Nucleation of superconductivity in a film in a uniform magnetic field

The linearized Ginzburg–Landau operator H = −∂²/∂x² + (−i∂/∂y − A(x))² acts in the continuum strip, with ∂ψ/∂x = 0 at x = 0 and ∂ψ/∂x = −ψ at x = 2.5. The field B = A′ is 1 for 0 < x < 2.5, and A(0) = 0. Enclose E, the bottom of the spectrum.

Bounds are rounded outwards (lower ones down, upper ones up), and the least values of G and the parabolas' minima are rounded down. Gaps come from the printed numbers.

Here A = x. For ψ = e^(iky)f(x), the potential for f is (A − k)², with lowest level E(k).

From above, take f = 12 − x − x² on 0 < x < 2.5.
x | ∫f² | ∫f′² | ∫Af² | ∫A²f²
0 to 2.5 | 9805/48 | 215/6 | 69175/384 | 631625/2688
The best k is ⟨A⟩ ≈ 0.8819, with energy 0.1754 + 1.1503 − 0.7777 + 0.0517 (the last from the boundary), so E ≤ 0.600.

At k = 0.8, for any continuous F, expanding ∫(f′ + Ff)² ≥ 0 bounds E(k) by the least of G = F′ − F² + (A − 0.8)².
x | F | G | least
0 to 0.25 | 0.16x | 0.8 − 1.6x + 0.9744x² | 0.460
0.25 to 0.5 | −0.06 + 0.4x | 1.0364 − 1.552x + 0.84x² | 0.470
0.5 to 0.75 | −0.12 + 0.52x | 1.1456 − 1.4752x + 0.7296x² | 0.449
0.75 to 1 | −0.18 + 0.6x | 1.2076 − 1.384x + 0.64x² | 0.463
1 to 1.25 | −0.18 + 0.6x | 1.2076 − 1.384x + 0.64x² | 0.459
1.25 to 1.5 | −0.18 + 0.6x | 1.2076 − 1.384x + 0.64x² | 0.477
1.5 to 1.75 | 0.48x | 1.12 − 1.6x + 0.7696x² | 0.451
1.75 to 2 | 0.35 + 0.28x | 0.7975 − 1.796x + 0.9216x² | 0.476
2 to 2.25 | 1.23 − 0.16x | −1.0329 − 1.2064x + 0.9744x² | 0.451
2.25 to 2.5 | 2.85 − 0.88x | −8.3625 + 3.416x + 0.2256x² | 0.465
The boundary terms have the right sign, as F(0) = 0 ≥ 0 and F(2.5) = 0.65 ≤ 1, so E(0.8) ≥ 0.449, against an uncertified estimate of 0.570.

A ranges from 0 to 2.5, and beyond those k the potential only rises. In between, E(k) − k² is a minimum of functions linear in k, so it's concave and lies above its chords. Fine step potentials bound E(k) at each node:
k | E(k) ≥ | parabola below E back to the last node (rounded) | its minimum
0 | 0.995 | – | –
0.7 | 0.575 | k² − 1.3000k + 0.9950 | 0.572 at 0.65
0.8 | 0.570 | k² − 1.5500k + 1.1700 | 0.569 at 0.78
0.87 | 0.573 | k² − 1.6271k + 1.2317 | 0.569 at 0.814
1.1 | 0.617 | k² − 1.7787k + 1.3636 | 0.572 at 0.89
1.4 | 0.737 | k² − 2.1000k + 1.7170 | 0.617 at 1.1
2.5 | 1.754 | k² − 2.9755k + 2.9426 | 0.729 at 1.49
The weakest stretch, 0.7 to 0.8, gives E ≥ 0.569.

Finite elements at k = 0.795 give E ≤ 0.57033. Adding nodes where the bound is weakest, with each E(k) bounded to five places:
nodes | weakest k | lower | gap/max abs(B) | seconds
2 | 1.10 | −0.22 | 0.79 | 0.05
4 | 1.39 | 0.531 | 0.039 | 0.08
7 | 0.78 | 0.56970 | 6.3e-4 | 0.1
9 | 0.79 | 0.57022 | 1.1e-4 | 0.2
With 9 nodes, the parabolas stay above the unrounded upper bound outside [0.7, 0.81], so any minimizing k lies there.

At k = 0.795, ⟨x⟩ ≈ 0.79, ⟨(A − k)²⟩ ≈ 0.305 and E″ ≈ 1.1 (uncertified). The commutator bound H ≥ B ≥ 1 is false here, as it omits a boundary term.